Carrying a lower bound's operators from one geometry to the next: 4 electrons in 6 orbitals of BeGe at 1.79 Å

BeGe, with its nuclei 1.79 Å apart along z. We keep 4 electrons in 6 localized ROHF/def2-TZVP orbitals of the triplet, and freeze the other 32. Filled in the mean field: 1 = σ(Be–Ge). Half filled: 2 = πx(Be–Ge), 3 = πy(Be–Ge). Empty: 4 = πx*(Be–Ge), 5 = πy*(Be–Ge), 6 = σ*(Be–Ge).

Let a_p and b_p remove an up and a down electron from orbital p, and E_pq = a_p†a_q + b_p†b_q. Then H = Σ h_pq E_pq + ½ Σ (pq|rs) (E_pq E_rs − δ_qr E_ps) is defined by these rounded integrals, with h_pq = h_qp and (pq|rs) = (qp|rs) = (rs|pq). Any others are set to zero. That can drop small repulsion integrals, apart from their mean field, which we add to h. With that and the rounding, this H is only a model of the active space. Energies are in millihartree.
h11 = −1606, h22 = −1195, h33 = −1195, h44 = −972, h55 = −972, h66 = −816, h16 = 34, h24 = −21, h35 = −21
(11|11) = 443, (11|22) = 339, (11|33) = 339, (11|44) = 321, (11|55) = 321, (11|66) = 356, (22|22) = 320, (22|33) = 289, (22|44) = 295, (22|55) = 272, (22|66) = 305, (33|33) = 320, (33|44) = 272, (33|55) = 295, (33|66) = 305, (44|44) = 309, (44|55) = 283, (44|66) = 290, (55|55) = 309, (55|66) = 290, (66|66) = 333
(12|12) = 55, (13|13) = 55, (14|14) = 24, (15|15) = 24, (16|16) = 53, (23|23) = 16, (24|24) = 67, (25|25) = 8, (26|26) = 19, (34|34) = 8, (35|35) = 67, (36|36) = 19, (45|45) = 13, (46|46) = 28, (56|56) = 28
(11|16) = −3, (11|24) = 23, (11|35) = 23, (22|16) = −14, (22|24) = −13, (22|35) = −9, (33|16) = −14, (33|24) = −9, (33|35) = −13, (44|16) = 11, (44|24) = 18, (44|35) = 15, (55|16) = 11, (55|24) = 15, (55|35) = 18, (66|16) = −26, (66|24) = −12, (66|35) = −12
(12|14) = 18, (12|26) = 2, (12|46) = 35, (13|15) = 18, (13|36) = 2, (13|56) = 35, (14|26) = 18, (14|46) = 16, (15|36) = 18, (15|56) = 16, (16|24) = 46, (16|35) = 46, (23|25) = −2, (23|34) = −2, (23|45) = 11, (24|35) = 51, (25|34) = 8, (26|46) = 4, (36|56) = 4

E₀ is the lowest energy of this finite-basis H for 4 electrons with total spin 1. ⟨H⟩ is linear in the moments γ_pq = ⟨E_pq⟩ and Γ(pq|rs) = ⟨E_pq E_rs⟩ − δ_qr γ_ps, the spin-free one- and two-electron reduced density matrices (RDMs). As H is real, we can take the state to be real, with γ_pq = γ_qp and Γ(pq|rs) = Γ(rs|pq) = Γ(qp|sr). Minimizing ⟨H⟩ over all values of the moments that meet a chosen set of necessary conditions is a semidefinite program, and gives a lower bound (the variational 2-RDM method, or bootstrap).

Our operators are the excitations E_pq, the triplet excitations M_pq = √6 b_p†a_q, the singlet pairs S_pq = b_q a_p + b_p a_q, the triplet pairs T_pq = √6 a_q a_p, the hole pairs S† and T†, and c_p = √2 a_p and c†. The square roots only clear fractions. Averaging a state over all directions of its spin leaves γ and Γ unchanged, so we always do so, for trial states too. Then γ and Γ determine the averages of our operators' products. Normal ordering gives
⟨M_pq†M_rs⟩ = 3δ_pr γ_qs − Γ(qp|rs) − 2Γ(qs|rp)
⟨S_pq†S_rs⟩ = Γ(pr|qs) + Γ(ps|qr)
⟨T_pq†T_rs⟩ = Γ(pr|qs) − Γ(ps|qr)
For holes, add 2δ_pq w_rs + 2δ_rs w_pq − δ_ps w_rq − δ_rq w_ps to each Γ(pq|rs), where w = δ − γ.

The N-representability conditions that we impose are:
- Sum rules, two for the number of electrons and one for the total spin: Σ γ_pp = 4, Σ_r Γ(pq|rr) = 3γ_pq and Σ Γ(pq|qp) = −4.
- Box bounds: 0 ≤ γ_pp ≤ 2, 0 ≤ Γ(pp|qq) ≤ 4, and any other γ is within ±1 and Γ within ±2.
- ⟨A†A⟩ ≥ 0 for each single operator A above.
- The square O†O has ⟨O†O⟩ ≥ 0 for every real combination O of the operators in a chosen basis, so that their moment matrix ⟨A†B⟩ is positive semidefinite. It has a block for each type of operator, and the constant 1 counts as type E. Complete blocks give the P (S, T), Q (S†, T†) and G (E, M) conditions.

This H is small enough to diagonalize, so we do that first. To make a trial state, we take the main kets of the exact lowest state, and optimize and round their amplitudes. This trial state, which we don't normalize, gives an upper bound. In its kets, pq creates the singlet pair a_p†b_q† + a_q†b_p†, pp creates a_p†b_p†, and a lone p creates a_p†.
ψ = 100|11 2 3⟩ − 9|11 4 5⟩ − 5|16 2 5⟩ + 5|16 3 4⟩ − 3|44 2 3⟩ − 3|55 2 3⟩ − 3|66 2 3⟩ + 2|14 3 6⟩ − 2|15 2 6⟩ − 2|22 3 4⟩ + 2|33 2 5⟩
Its energy is U ≈ −3653.946, and its correlation energy, counted from its first ket, is 13.9. The orbitals hold 1.99, 0.99, 0.99, 0.01, 0.01 and 0.01 electrons. By the gap we mean U minus the lower bound, and by a gain or loss a rise or fall of the lower bound. We also solve with complete blocks beforehand, and use that bound and E₀ to judge our progress and decide when to stop.

We start with these operators in the basis:
Complete blocks: E, M
The bound is then −3682.09.

At each step we look for single operators or small groups that would rule out the current minimizer, and shortlist them, mainly by cheap estimates that use ψ. We try each candidate by solving again, and keep the one that raises the bound most per operator. Those that we show or work through are picked afterwards: the winner, and a sample that favours large gains and violations. Choices are made before rounding, and ties or very near ties are broken arbitrarily. Gains, losses and computed bounds follow from the rounded gaps, so a very small gain or loss shows as zero. Moments, matrix entries, weights and other diagnostics are each rounded from unrounded values, so they can disagree in the last digits, or show as zero when small. Numbers are computed in floating point unless they are called proved. Proved bounds are rounded outwards, and the windows between them come from the printed numbers, as do percentages. By the minimizer we mean the optimal moments, taken near their analytic centre if they aren't unique.

The dual solution is a certificate: it writes ⟨H⟩ as the bound plus nonnegative terms, such as weighted squares. A term's slack is its value in ψ, so the slacks add up to the gap and show where the bound, or ψ, falls short. In a tight certificate, an operator's square can therefore have a large weight only if the operator nearly annihilates ψ. A certificate's split into squares isn't unique, so squares that we quote in different places can come from different splits. In tables, O combines the new operators, and perhaps some already in the basis, so that its square has a negative average at the minimizer.

Step 1. The gap is 28.14. We try 12 candidates, and show 7.
The off-diagonal moments that lower the minimizer's energy most, relative to ψ, are Γ(24|24) = −0.16 (0.00 in ψ; coefficient 67 in ⟨H⟩, counting every term with this moment), Γ(35|35) = −0.16 (0.00 in ψ; coefficient 67 in ⟨H⟩) and Γ(12|12) = −0.16 (0.00 in ψ; coefficient 55 in ⟨H⟩).
add | O | ⟨O†O⟩ | in ψ | gain
S22, S33, S44 | S44 + 0.8 S22 + 0.5 S33 | −0.69 | 0.005 | 3.39
S22, S33, S55 | S55 + 0.8 S33 + 0.5 S22 | −0.69 | 0.005 | 3.39
S22, S44 | S44 + 0.9 S22 | −0.56 | 0.005 | 3.21
S33, S55 | S55 + 0.9 S33 | −0.56 | 0.005 | 3.21
S33, S66 | S66 + 0.9 S33 | −0.25 | 0.005 | 0.81
S11†, S22†, S33† | S11† + 0.7 S22† + 0.7 S33† | −0.79 | 0.060 | 5.58
S11†, S33† | S11† + 0.9 S33† | −0.49 | 0.052 | 2.49
We keep S11†, S22† and S33†. The new certificate has S22† in the square of S11† + 0.41 S22† + 0.41 S33†, with weight 23, and its cross terms with S22† supply 37 of the coefficient 55 of Γ(12|12) in ⟨H⟩.

Step 2. The gap is 22.56. We try 13 candidates, and show 9.
Terms with most slack, taking at most one from each block: the square of E24 + E35 + 0.65 E16 − 1.2 + … with weight 78 has 6; the square of M16 + 0.88 M11 + 0.88 M24 + 0.88 M35 + … with weight 13 has 4.4.
(a) The minimizer has Γ(24|24) = −0.17 (0.00 in ψ; coefficient 67 in ⟨H⟩), Γ(22|22) = 0 and Γ(44|44) = 0. For O = S22 + S44,
⟨O†O⟩ = 2Γ(22|22) + 2Γ(44|44) + 4Γ(24|24) = 0.00 + 0.00 − 0.68 = −0.68, against 0.005 in ψ.
Adding S22 and S44 gains 3.71.
(b) The minimizer has Γ(35|35) = −0.17 (0.00 in ψ; coefficient 67 in ⟨H⟩), Γ(33|33) = 0 and Γ(55|55) = 0. For O = S33 + S55,
⟨O†O⟩ = 2Γ(33|33) + 2Γ(55|55) + 4Γ(35|35) = 0.00 + 0.00 − 0.68 = −0.68, against 0.005 in ψ.
Adding S33 and S55 gains 3.71.
(c) The minimizer has Γ(12|12) = −0.04 (0.00 in ψ; coefficient 55 in ⟨H⟩) and Γ(13|13) = −0.04 (0.00 in ψ; coefficient 55 in ⟨H⟩). For A = S11†, B = S22†, C = S33† and D = S66†,
⟨A†A⟩ = 4 − 4γ11 + 2Γ(11|11) = 0.060
⟨A†B⟩ = 2Γ(12|12) = −0.074, ⟨B†B⟩ = 4 − 4γ22 + 2Γ(22|22) = 0.14
⟨A†C⟩ = 2Γ(13|13) = −0.074, ⟨B†C⟩ = 2Γ(23|23) = 0.04, ⟨C†C⟩ = 4 − 4γ33 + 2Γ(33|33) = 0.14
⟨A†D⟩ = 2Γ(16|16) = −0.30, ⟨B†D⟩ = 2Γ(26|26) = −0.20, ⟨C†D⟩ = 2Γ(36|36) = −0.20, ⟨D†D⟩ = 4 − 4γ66 + 2Γ(66|66) = 3.93
So O = A + 0.4B + 0.4C + 0.1D has ⟨O†O⟩ = −0.054, against 0.045 in ψ.
Adding S66† gains 1.01.
Gains from other candidates: S22, S44 and S55 → 4.08; S33, S44 and S55 → 4.08; S44† → 1.01; S44†, S55† and S66† → 2.90; S55† → 1.01; S55† and S66† → 1.98.
We keep S22 and S44. Since S44 takes an electron from the nearly empty πx*(Be–Ge), it nearly annihilates ψ, and its square averages to only 0.0035 there. The new certificate has S44 in the square of S44 + 0.97 S22, with weight 10, and its cross terms with S44 supply 40 of the coefficient 67 of Γ(24|24) in ⟨H⟩.

Step 3. The gap is 18.85. We try 18 candidates, and show 10.
Slack in each block or other part of the certificate, leaving out any that rounds to zero: single operators 0.3, E 12.3, M 5.5, S 0.1, S† 0.7.
(a) The minimizer has Γ(35|35) = −0.15 (0.00 in ψ; coefficient 67 in ⟨H⟩), Γ(33|33) = 0 and Γ(55|55) = 0. For O = S33 + S55,
⟨O†O⟩ = 2Γ(33|33) + 2Γ(55|55) + 4Γ(35|35) = 0.00 + 0.00 − 0.60 = −0.60, against 0.005 in ψ.
Adding S33 and S55 gains 3.51, and separately they gain 0.39 and 0.37.
(b) The minimizer has Γ(24|24) = −0.0075 (0.000 in ψ; coefficient 67 in ⟨H⟩), Γ(14|14) = −0.111 (−0.06 in ψ; coefficient 24 in ⟨H⟩), Γ(12|12) = −0.04 (0.00 in ψ; coefficient 55 in ⟨H⟩), Γ(11|11) = 1.96, Γ(22|22) = 0.008 and Γ(44|44) = 0.007. For O = S44 + 0.7 S22 + 0.07 S11,
⟨O†O⟩ = 2Γ(44|44) + 0.98Γ(22|22) + 0.0098Γ(11|11) + 2.8Γ(24|24) + 0.28Γ(14|14) + 0.196Γ(12|12) = 0.0140 + 0.0078 + 0.0192 − 0.0210 − 0.0311 − 0.0078 = −0.0189, against 0.0072 in ψ.
Adding S11 gains 0.20.
(c) The minimizer has Γ(36|36) = −0.10 (0.00 in ψ; coefficient 19 in ⟨H⟩), Γ(56|56) = 0.02 and Γ(66|66) = 0. For O = S33 + 0.8 S55 + 0.5 S66,
⟨O†O⟩ = 2Γ(33|33) + 1.28Γ(55|55) + 0.5Γ(66|66) + 3.2Γ(35|35) + 2Γ(36|36) + 1.6Γ(56|56) = 0.00 + 0.00 + 0.00 − 0.48 − 0.20 + 0.03 = −0.65, against 0.008 in ψ.
Adding S33, S55 and S66 gains 5.68, and separately they gain 0.39, 0.37 and 0.75.
Gains from other candidates: S33 → 0.39; S33 and S66 → 2.58; S55 → 0.37; S66 → 0.75; S24† → 0.26; S55† → 0.99; S66† → 0.87.
We keep S33, S55 and S66. Since S55 takes an electron from the nearly empty πy*(Be–Ge), it nearly annihilates ψ, and its square averages to only 0.0035 there. The new certificate has S55 in the square of S55 + 0.83 S33 + 0.78 S44 − 0.4 S66 + …, with weight 11, and its cross terms with S55 supply 37 of the coefficient 67 of Γ(35|35) in ⟨H⟩.

With 8 operators added, the gap is 13.17. We stop here, and accept this gap against the 4.91 that complete blocks would leave. We try removing each operator in turn, and drop 23 that add little. We keep these, with a gap of 14.19:
Block E: all but E22, E43 and E45
Block M: M14, M15, M16, M21, M24, M25, M31, M35, M41, M42, M43, M51, M53, M61, M62, M63
Block S: S22, S33, S44, S55, S66
Block S†: S11†, S22†, S33†

The sum-of-squares certificate for the conditions that we chose, rounded to rational numbers and verified in exact arithmetic, proves E₀ ≥ −3668.14. These are some of its main squares:
weight | operator | slack
266 | E16 + 0.2 E35 + 0.2 E24 + 0.11 E42 + … | 0.5
112 | E35 + 0.33 E24 + 0.22 E11 − 0.42 + … | 1.3
78 | E24 + 0.27 E11 + 0.22 E44 − 0.64 + … | 0.7
60 | M16 + 0.18 M35 + 0.17 M24 − 0.08 M42 + … | 1.9
To see why E16 and E42 go together, note that E16|16 3 4⟩ = −2 E42|11 2 3⟩ and E16|14 3 6⟩ = E42|11 2 3⟩. In ψ, |16 3 4⟩, |14 3 6⟩ and |11 2 3⟩ have amplitudes 5, 2 and 100, so they cancel in E16 + 0.08 E42. Its square averages to 0.0081 in ψ, against 0.014 for E16 alone.

With the trial state, we have proved −3668.14 ≤ E₀ ≤ −3653.94, a window of 14.20, or 1.0 times ψ's correlation energy. Our earlier diagonalization gave E₀ ≈ −3654.38, so the lower bound is off by 13.76 and the upper by 0.44.

The next geometry: 4 electrons in 6 orbitals of BeGe at 3.40 Å. The orbitals are now 1 = s(Be), 2 = px(Ge), 3 = py(Ge), 4 = px(Be), 5 = pz(Ge), 6 = py(Be). We number each geometry's orbitals to match the last as well as we can, by their names, integrals and mean-field density, and carry each operator over by those numbers. H now has these integrals:
h11 = −978, h22 = −870, h33 = −870, h44 = −808, h55 = −879, h66 = −808, h15 = 20, h24 = −9, h36 = −9
(11|11) = 340, (11|22) = 156, (11|33) = 156, (11|44) = 338, (11|55) = 176, (11|66) = 338, (22|22) = 340, (22|33) = 301, (22|44) = 148, (22|55) = 310, (22|66) = 145, (33|33) = 340, (33|44) = 145, (33|55) = 310, (33|66) = 148, (44|44) = 363, (44|55) = 163, (44|66) = 325, (55|55) = 360, (55|66) = 163, (66|66) = 363
(12|12) = 2, (13|13) = 2, (14|14) = 71, (15|15) = 15, (16|16) = 71, (23|23) = 19, (24|24) = 4, (25|25) = 20, (35|35) = 20, (36|36) = 4, (45|45) = 4, (46|46) = 19, (56|56) = 4
(11|15) = 33, (11|24) = 15, (11|36) = 15, (22|15) = −29, (22|24) = −19, (22|36) = −15, (33|15) = −29, (33|24) = −15, (33|36) = −19, (44|15) = 37, (44|24) = 17, (44|36) = 14, (55|15) = −34, (55|24) = −15, (55|36) = −15, (66|15) = 37, (66|24) = 14, (66|36) = 17
(12|14) = 7, (12|25) = −4, (13|16) = 7, (13|35) = −4, (14|25) = −2, (14|45) = 16, (15|24) = 5, (15|36) = 5, (16|35) = −2, (16|56) = 16, (23|26) = −2, (23|34) = −2, (24|36) = 3, (25|45) = −2, (35|56) = −2

As before, we first diagonalize H, solve with complete blocks, and make a trial state:
ψ = 50|11 2 3⟩ − 10|44 2 3⟩ − 10|66 2 3⟩ − |15 2 6⟩ + |15 3 4⟩ − |22 3 4⟩ − |25 1 3⟩ + |33 2 6⟩
Its energy is U ≈ −2482.549, and its correlation energy, counted from its first ket, is 29. The orbitals hold 1.85, 1.00, 1.00, 0.07, 0.00 and 0.07 electrons, each rounded separately.

With the same 58 operators, the bound is −2516.2 and the gap is 33.7. This is what removing some of them would lose, for the last H and for this one:
operator | loss before | loss now
E13 | 52.0 | 11.4
E15 | 72.2 | 120.5
E16 | 74.1 | 41.4
E61 | 5.17 | 11.6
E65 | 7.90 | 13.1
M21 | 0.73 | 0.1
M42 | 2.07 | 0.0
S66 | 3.52 | 0.4
S33† | 6.16 | 0.0

Step 1. The gap is 33.7. We try 25 candidates, and show 9.
Terms with most slack: the square of E54 + 0.95 E14 + 0.68 E41 + 0.13 E12 + … with weight 26 has 14.
Off the diagonal, the energy is lowered most by Γ(14|54) = −0.71 (0.00 in ψ; coefficient 32 in ⟨H⟩), Γ(14|14) = −0.49 (−0.37 in ψ; coefficient 71 in ⟨H⟩) and Γ(16|16) = −0.49 (−0.37 in ψ; coefficient 71 in ⟨H⟩).
add | O | ⟨O†O⟩ | in ψ | gain
E45 | E14 + 0.9 E45 | −0.90 | 0.069 | 14.0
M33 | M15 + 0.3 M24 + 0.2 M33 − 0.2 M51 | −0.057 | 0.35 | 0.2
M44 | M15 + 0.6 M44 − 0.2 M51 | −0.14 | 0.22 | 1.0
M45 | M45 − 0.9 M14 | −3.5 | 0.17 | 13.5
S11 | S44 + S66 + 0.5 S11 | −1.0 | 0.04 | 11.7
S15 | S15 + S44 | −2.8 | 0.14 | 12.1
S24 | S24 − S33 | −0.23 | 0.039 | 0.3
S36 | S33 − S36 | −0.28 | 0.024 | 0.5
T14, T45 | T14 − T45 | −0.48 | 0.002 | 4.3
We keep E45, which moves an electron from pz(Ge) to px(Be).

Step 2. The gap is 19.66. We try 26 candidates, and show 8.
Terms with most slack: the square of E66 − 0.76 E44 + 0.24 E36 − 0.39 + … with weight 14 has 3.3; the square of M15 + 0.37 M24 − 0.22 M51 − 0.06 M42 + … with weight 4.4 has 1.4.
Off the diagonal, the energy is lowered most by Γ(14|14) = −0.48 (−0.37 in ψ; coefficient 71 in ⟨H⟩), Γ(16|16) = −0.48 (−0.37 in ψ; coefficient 71 in ⟨H⟩), Γ(15|66) = −0.08 (0.00 in ψ; coefficient 74 in ⟨H⟩) and Γ(15|15) = −0.36 (0.00 in ψ; coefficient 15 in ⟨H⟩).
add | O | ⟨O†O⟩ | in ψ | gain
M11 | M11 + 0.9 M15 − 0.2 M51 | −0.39 | 0.25 | 0.58
M11, M22, M33 | M11 + 0.9 M15 + 0.2 M22 + 0.2 M33 | −0.62 | 0.30 | 1.29
M22 | M15 + 0.3 M24 + 0.2 M22 − 0.2 M51 | −0.11 | 0.33 | 0.48
M36 | M15 + 0.6 M36 − 0.2 M51 | −0.10 | 0.26 | 0.51
M56 | M16 − 0.5 M56 − 0.3 M61 | −0.11 | 0.12 | 0.55
S11 | S44 + S66 + 0.5 S11 | −0.95 | 0.037 | 9.09
S44†, S55†, S66† | S11† + 0.3 S44† + 0.3 S66† + 0.2 S55† | −0.18 | 0.29 | 0.86
T13, T16, T35 | T16 + 0.6 T35 − 0.2 T13 | −0.16 | 0.12 | 0.48
We keep S11, which takes a singlet pair from s(Be). Note that S44|44 2 3⟩ = S11|11 2 3⟩. These kets have amplitudes −10 and 50 in ψ, so they cancel in S44 + 0.2 S11. Its square averages to 0 in ψ, against 0.15 for S44 alone. The new certificate has S11 in the square of S44 + 0.94 S66 + 0.47 S11 + 0.28 S55 + …, with weight 12, and its cross terms with S11 supply 23 of the coefficient 71 of Γ(14|14) in ⟨H⟩.

Step 3. The gap is 10.57. We try 23 candidates, and show 6.
Terms with most slack: the square of E13 + 0.65 E16 − 0.35 E35 − 0.26 E53 + … with weight 12 has 1.7; the square of S55 + 0.64 S44 + 0.58 S66 + 0.37 S11 + … with weight 10 has 0.6.
Off the diagonal, the energy is lowered most by Γ(15|66) = −0.07 (0.00 in ψ; coefficient 74 in ⟨H⟩), Γ(15|44) = −0.07 (0.00 in ψ; coefficient 74 in ⟨H⟩) and Γ(16|16) = −0.42 (−0.37 in ψ; coefficient 71 in ⟨H⟩).
add | O | ⟨O†O⟩ | in ψ | gain
M11 | M11 + 0.7 M15 | −0.16 | 0.007 | 0.16
M44 | M44 − 0.6 M24 | −0.21 | 0.057 | 0.71
S15 | S55 − 0.6 S15 | −0.042 | 0.0012 | 0.51
S24 | S24 + 0.9 S44 + 0.2 S11 | −0.35 | 0.037 | 0.57
S36 | S36 + 0.9 S66 + 0.2 S11 | −0.35 | 0.037 | 0.62
T13, T16, T35 | T16 + 0.5 T35 − 0.1 T13 | −0.083 | 0.031 | 0.41
We keep M44, which flips the spin in px(Be).

Step 4. The gap is 9.86. We try 23 candidates, and show 8.
(a) The minimizer has Γ(36|66) = −0.079 (0.00 in ψ; coefficient 34 in ⟨H⟩), Γ(11|11) = 1.80, Γ(13|16) = −0.04, Γ(16|16) = −0.41, Γ(33|66) = 0, Γ(36|63) = 0 and Γ(66|66) = 0.09. For O = S36 + S66 + 0.2 S11,
⟨O†O⟩ = [Γ(33|66) + Γ(36|63)] + 2Γ(66|66) + 0.08Γ(11|11) + 4Γ(36|66) + 0.8Γ(13|16) + 0.8Γ(16|16) = 0.00 + 0.18 + 0.14 − 0.32 − 0.03 − 0.33 = −0.36, against 0.037 in ψ.
Adding S36 gains 0.56.
(b) The minimizer has Γ(36|66) = −0.08 (0.00 in ψ; coefficient 34 in ⟨H⟩). For A = M66, B = M36 and C = M15,
⟨A†A⟩ = 3γ66 − 3Γ(66|66) = 0.02
⟨A†B⟩ = −3Γ(36|66) = 0.24, ⟨B†B⟩ = 3γ66 − 2Γ(33|66) − Γ(36|63) = 0.30
⟨A†C⟩ = −Γ(15|66) − 2Γ(16|65) = 0.08, ⟨B†C⟩ = −2Γ(13|65) − Γ(15|63) = −0.18, ⟨C†C⟩ = 3γ55 − 2Γ(11|55) − Γ(15|51) = 0.17
So O = A − 0.7B − 0.6C has ⟨O†O⟩ = −0.36, against 0.075 in ψ.
Adding M36 and M66 gains 0.77, and separately they gain 0.18 and 0.35.
Gains from other candidates: M13 → 0.05; M22 → 0.09; M36, M55 and M66 → 1.01; M55 → 0.27; T13, T16 and T35 → 0.57; T16 and T35 → 0.20.
We keep S36, which takes a singlet pair from py(Ge) and py(Be).

With 4 operators added, the gap is 9.30. We stop here, and accept this gap against the 3.19 that complete blocks would leave. We try removing each operator in turn, and drop 15 that add little. We keep these, with a gap of 9.90:
Block E: all but E22, E43 and E62
Block M: M15, M16, M24, M44, M53, M61
Block S: S11, S22, S33, S36, S44, S55, S66

The sum-of-squares certificate for the conditions that we chose, rounded to rational numbers and verified in exact arithmetic, proves E₀ ≥ −2492.45. These are some of its main squares:
weight | operator | slack
164 | E66 + 0.99 E11 + 0.95 E44 − 2 + … | 1.0
87 | E16 + 0.23 E61 + 0.15 E65 + 0.15 E56 + … | 0.4
81 | E14 + 0.23 E41 + 0.18 E45 + 0.07 E12 + … | 0.4
26 | S44 + 0.44 S66 + 0.32 S11 + 0.07 S55 + … | 0.1
The sum E11 + E44 + E66 counts the electrons in s(Be), px(Be) and py(Be) together, and that number fluctuates much less than its parts: its variance is 0.0015 in ψ, against 0.14 for E66 alone.

With the trial state, we have proved −2492.45 ≤ E₀ ≤ −2482.54, a window of 9.91, or 34% of ψ's correlation energy. Our earlier diagonalization gave E₀ ≈ −2482.95, so the lower bound is off by 9.50 and the upper by 0.41.

The next geometry: 4 electrons in 6 orbitals of BeGe at 4.05 Å. H now has these integrals:
h11 = −918, h22 = −825, h33 = −825, h44 = −765, h55 = −843, h66 = −765, h15 = 9, h24 = −3, h36 = −3
(11|11) = 342, (11|22) = 129, (11|33) = 129, (11|44) = 340, (11|55) = 141, (11|66) = 340, (22|22) = 343, (22|33) = 304, (22|44) = 124, (22|55) = 313, (22|66) = 123, (33|33) = 343, (33|44) = 123, (33|55) = 313, (33|66) = 124, (44|44) = 365, (44|55) = 135, (44|66) = 326, (55|55) = 363, (55|66) = 135, (66|66) = 365
(14|14) = 73, (15|15) = 5, (16|16) = 73, (23|23) = 20, (25|25) = 20, (35|35) = 20, (46|46) = 19
(11|15) = 22, (11|24) = 7, (11|36) = 7, (22|15) = −17, (22|24) = −10, (22|36) = −8, (33|15) = −17, (33|24) = −8, (33|36) = −10, (44|15) = 23, (44|24) = 7, (44|36) = 6, (55|15) = −20, (55|24) = −8, (55|36) = −8, (66|15) = 23, (66|24) = 6, (66|36) = 7
(12|14) = 3, (12|25) = −2, (13|16) = 3, (13|35) = −2, (14|25) = −2, (14|45) = 9, (16|35) = −2, (16|56) = 9

As before, we first diagonalize H, solve with complete blocks, and make a trial state:
ψ = 10|11 2 3⟩ − 2|44 2 3⟩ − 2|66 2 3⟩
Its energy is U ≈ −2373.926, and its correlation energy, counted from its first ket, is 30. The orbitals hold 1.85, 1.00, 1.00, 0.07, 0.00 and 0.07 electrons, each rounded separately.

With the same 47 operators, the bound is −2377.93 and the gap is 4.00. This is what removing some of them would lose, for the last H and for this one:
operator | loss before | loss now
E23 | 16.32 | 0.00
E26 | 8.35 | 0.00
E34 | 16.38 | 0.00
E41 | 8.13 | 4.00
E52 | 1.76 | 1.11
E65 | 11.90 | 7.08
M61 | 0.45 | 0.06
S44 | 12.37 | 12.03
S55 | 10.53 | 11.30

Step 1. The gap is 4.00. We try 24 candidates, and show 10.
(a) The minimizer has Γ(11|15) = −0.068 (0.00 in ψ; coefficient 44 in ⟨H⟩), γ11 = 1.817 (1.852 in ψ), γ15 = −0.012, γ55 = 0.13, Γ(11|11) = 1.817, Γ(11|55) = 0.07 and Γ(15|51) = 0.07. For O = M11 − 0.6 M15,
⟨O†O⟩ = [3γ11 − 3Γ(11|11)] + 0.36[3γ55 − 2Γ(11|55) − Γ(15|51)] − 1.2[3γ15 − 3Γ(11|15)] = 0.000 + 0.065 − 0.202 = −0.137, against 0 in ψ.
Adding M11 gains 0.10.
(b) The minimizer has Γ(15|63) = 0.13 (0.00 in ψ; coefficient 0 in ⟨H⟩) and Γ(13|35) = 0.23 (0.00 in ψ; coefficient −4 in ⟨H⟩). For A = S35, B = S16 and C = S13,
⟨A†A⟩ = Γ(33|55) + Γ(35|53) = 0
⟨A†B⟩ = Γ(13|65) + Γ(15|63) = 0.14, ⟨B†B⟩ = Γ(11|66) + Γ(16|61) = 0.00
⟨A†C⟩ = Γ(13|35) + Γ(15|33) = 0.20, ⟨B†C⟩ = Γ(11|36) + Γ(13|61) = −0.03, ⟨C†C⟩ = Γ(11|33) + Γ(13|31) = 0.90
So O = A − 0.9B − 0.2C has ⟨O†O⟩ = −0.31, against 0.037 in ψ.
Adding S13, S16 and S35 gains 0.75, though none of them helps alone.
(c) The minimizer has Γ(15|63) = 0.13 (0.00 in ψ; coefficient 0 in ⟨H⟩), Γ(11|66) = 0.00, Γ(13|65) = 0.01, Γ(16|61) = 0.00, Γ(33|55) = 0.08 and Γ(35|53) = −0.08. For O = T16 + 0.5 T35,
⟨O†O⟩ = [Γ(11|66) − Γ(16|61)] + 0.25[Γ(33|55) − Γ(35|53)] + [Γ(13|65) − Γ(15|63)] = 0.000 + 0.040 − 0.120 = −0.080, against 0 in ψ.
Adding T16 and T35 gains 0.35.
Gains from other candidates: M33 → 0.05; M36 and M55 → 0.25; M55 → 0.20; S14 and S25 → 0.38; S15 → 0.28; S16 and S35 → 0.47; S24 → 0.04.
We keep S15, which takes a singlet pair from s(Be) and pz(Ge).

Step 2. The gap is 3.72. We try 23 candidates, and show 8.
Terms with most slack: the square of E14 + 0.75 E12 + 0.23 E41 − 0.21 E52 + … with weight 6.6 has 0.6; the square of S44 + 0.88 S55 + 0.39 S66 + 0.35 S11 + … with weight 11 has 0.22; the square of T24 with weight 1.9 has 0.21.
Off the diagonal, the energy is lowered most by Γ(14|14) = −0.400 (−0.370 in ψ; coefficient 73 in ⟨H⟩), Γ(16|16) = −0.399 (−0.370 in ψ; coefficient 73 in ⟨H⟩), Γ(15|66) = −0.04 (0.00 in ψ; coefficient 46 in ⟨H⟩) and Γ(35|53) = −0.05 (0.00 in ψ; coefficient 20 in ⟨H⟩).
add | O | ⟨O†O⟩ | in ψ | gain
M13, M56 | M13 + 0.9 M56 − 0.5 M16 | −0.26 | 0.46 | 0.32
M36 | M15 + 0.7 M36 + 0.6 M24 | −0.12 | 0.094 | 0.01
S12, S25 | S25 − 0.3 S12 | −0.075 | 0.083 | 0.50
S13, S16, S35 | S35 − 0.8 S16 − 0.2 S13 | −0.27 | 0.037 | 0.93
S13, S35 | S35 − 0.2 S13 | −0.057 | 0.037 | 0.45
S16, S35 | S16 − S35 | −0.26 | 0 | 0.53
S16, S35, S56 | S16 − S35 + 0.4 S56 | −0.31 | 0 | 0.66
T16, T35 | T16 + 0.6 T35 | −0.094 | 0 | 0.36
We keep S13, S16 and S35.

With 4 operators added, the gap is 2.793. We stop here, and accept this gap against the 1.045 that complete blocks would leave. We try removing each operator in turn, and drop E23, E26, E32, E34 and S36, which add little. The gap is then 2.823.

The sum-of-squares certificate for the conditions that we chose, rounded to rational numbers and verified in exact arithmetic, proves E₀ ≥ −2376.749. These are some of its main squares:
weight | operator | slack
201 | E66 + 0.99 E11 + 0.93 E44 − 2.02 + … | 0.30
99 | E16 + 0.22 E61 + 0.08 E56 + 0.07 E65 + … | 0.17
80 | E14 + 0.22 E41 + 0.09 E45 + 0.03 E12 + … | 0.16
34 | S44 + 0.3 S66 + 0.28 S11 + … | 0.06
The sum E11 + E44 + E66 counts the electrons in s(Be), px(Be) and py(Be) together, and that number fluctuates much less than its parts: its variance is 0 in ψ, against 0.14 for E66 alone.

With the trial state, we have proved −2376.749 ≤ E₀ ≤ −2373.925, a window of 2.824, or 9.4% of ψ's correlation energy. Our earlier diagonalization gave E₀ ≈ −2374.337, so the lower bound is off by 2.412 and the upper by 0.412.

Here is a summary, with the gap that each H has if we give it the final basis, or complete blocks:
distance in Å | gap at first | added | dropped | kept | gap then | with the final basis | with complete blocks
1.79 | 28.14 | 8 | 23 | 58 | 14.19 | 289.7 | 4.91
3.4 | 33.7 | 4 | 15 | 47 | 9.90 | 40.6 | 3.19
4.05 | 4.00 | 4 | 5 | 46 | 2.823 | 2.823 | 1.045